A two-dimensional donor with Rashba and Dresselhaus couplings, in a Zeeman field

In effective atomic units, H = ½p² + 0.75σ_xp_y − 0.25σ_yp_x − 2σ_z − 1/r, with Pauli matrices σ. The Rashba and Dresselhaus constants are 0.5 and 0.25, with x along [110]. Enclose E, the lowest level with J_z = L_z + σ_z/2 ≡ −1/2 mod 2, in the 2D continuum.

Bounds, including intermediate ones, are rounded outwards (lower ones down, upper ones up). Gaps and percentages come from the printed numbers.

Without the attraction, H₀ has the lowest band ½p² − √((0.75p_y)² + (0.25p_x)² + 2²). At its minimum the spin lies along the field, and the energy is E₀ = −2.

Absorbing the coupling into a matrix gauge field costs at most (0.0625 + 0.5625)/2, so the diamagnetic inequality gives E ≥ −2 − 0.3125 − 2 = −4.3125. Giving 0.395p² to the attraction puts its lowest level in this sector, n = 1/2, at −2/0.79. Then the band of H₀ − 0.395p² starts at −0.75²/0.42 − 0.21·2²/1.125 ≥ −2.0860. Together, E ≥ −4.6177. From above, the trial function e^(−λr) with n, m, spin = 1/2, 0, ↓ has ⟨H⟩ = 0.5λ² − 2λ + 2, and λ = 2 gives E ≤ 0.

To prove E ≥ ε, show that H − ε has no negative eigenvalue. For a share t of the kinetic energy, write H − ε = [t(p² + λ²)/2 − 1/r] + W. The bracket is diagonal in the Sturmians, which are Coulomb functions with the common exponent λ and ⟨1/r⟩ = 1. Its entries are tλn − 1, with n = radial nodes + |m| + ½, so only the first few are negative. If W ≥ 0, then W ≥ WP(PWP)⁻¹PW for any projector P (Aronszajn), and with P on a few Sturmians that leaves a finite matrix. For one function φ, with w = ⟨s, Wφ⟩ on each Sturmian s, the determinant changes sign, so that one negative eigenvalue is lifted, if ⟨φ, Wφ⟩ + Σw²/(tλn − 1) < 0. Sturmians left out of a table have w = 0.

Take t = 0.7, λ = 1.5 and ε = −2.79. Then the band of H₀ − 0.35p² starts at −2. That is at least ε + tλ²/2 = −2.0025, so W ≥ 0. For the single Sturmian φ with n, m, spin = 1/2, 0, ↓,
  Wφ = [0.225/r + 1.665 + 0.75σ_xp_y − 0.25σ_yp_x − 2σ_z]φ.
The table has each operator's element between s and φ at λ = 1. By scaling, w is their sum with the weights 1.665/1.5 = 1.11, 0.75, −0.25 and −2/1.5 ≈ −1.3333, plus 0.225 for s = φ.
s (n, m, spin) | overlap | σ_xp_y | σ_yp_x | σ_z | w | tλn − 1 | w²/(tλn − 1)
1/2, 0, ↓ | 1/2 | 0 | 0 | −1/2 | 1.447 | −0.475 | −4.408
3/2, 0, ↓ | −1/2 | 0 | 0 | 1/2 | −1.222 | 0.575 | 2.597
3/2, 1, ↑ | 0 | √2/4 | √2/4 | 0 | 0.1768 | 0.575 | 0.05436
3/2, −1, ↑ | 0 | −√2/4 | √2/4 | 0 | −0.3536 | 0.575 | 0.2174
The last column and ⟨φ, Wφ⟩ = 1.447 add up to −0.092 < 0. That lifts the bracket's only negative entry, so E ≥ −2.79.

Now P takes all Sturmians with n ≤ N. The upper bound is Rayleigh–Ritz's in the same shells, with its own λ, and both are checked in interval arithmetic.
N | functions | λ | t | lower | upper | gap/binding | seconds, given λ
1/2 | 1 | 1.4 | 0.76 | −2.78 | 0.0 | 8.6 | 0.009
3/2 | 4 | 1.1 | 0.69 | −2.421 | −2.296 | 0.39 | 0.009
5/2 | 9 | 1.1 | 0.55 | −2.338 | −2.3182 | 0.061 | 0.009
9/2 | 25 | 1.5 | 0.286 | −2.32247 | −2.32212 | 0.0011 | 0.01
13/2 | 49 | 1.5 | 0.286 | −2.3222459 | −2.3222421 | 1.2e-5 | 0.02
19/2 | 100 | 1.5 | 0.28 | −2.3222436784 | −2.3222436733 | 1.6e-8 | 0.02
The binding energy obeys 0.3222436733 ≤ E₀ − E ≤ 0.3222436784, and relative gaps use its lower end. The earlier lower bounds fall short of the best upper one by 618% (diamagnetic inequality), 712% (shared kinetic energy) and 145% (one-function projection).

Perturbation theory from −2 adds 2 at first order, and −0.3125 (|m| = 1) at second order. Its total, −0.31, is above the best upper bound by 624% of the binding energy.

Keeping only the lowest angular momenta, at N = 13/2 and the same λ, with t searched afresh:
max abs(m) | its weight in ψ at N = 19/2 (uncertified) | lower | upper
0 | 0.0477 | −2.57 | 0.1
1 | 0.9445 | −2.46 | −2.301
2 | 0.0054 | −2.3254 | −2.3209
3 | 0.0023 | −2.32294 | −2.322170
4 | 1.6e-5 | −2.3222518 | −2.3222386

The best Ritz function's moments (uncertified), with the first trial's in brackets, are ⟨1/r⟩ ≈ 0.794 (4.00), ⟨r⟩ ≈ 2.03 (0.500), ⟨σ_xp_y⟩ ≈ −0.351 (0), ⟨σ_yp_x⟩ ≈ 0.0482 (0) and ⟨σ_z⟩ ≈ 0.894 (−1.00).

Other levels, bounded the same way:
sector | level | lower | upper | level − E ≥ | ≤
J_z ≡ 1/2 mod 2 | 1 | −4.13968 | −4.13967 | −1.81744 | −1.81742

The sector's lowest level of H + gσ_z is concave in g, and its slope is the mean ⟨σ_z⟩. So the chords between lower bounds at ±g and E ≤ −2.3222436733 enclose that mean.
g | lower at g | lower at −g | mean ≥ | ≤
0.6 | −1.8613583826 | −2.8829864732 | 0.76 | 0.94
0.06 | −2.2690265498 | −2.3762338210 | 0.886 | 0.900
0.006 | −2.3168850608 | −2.3276100056 | 0.8931 | 0.8944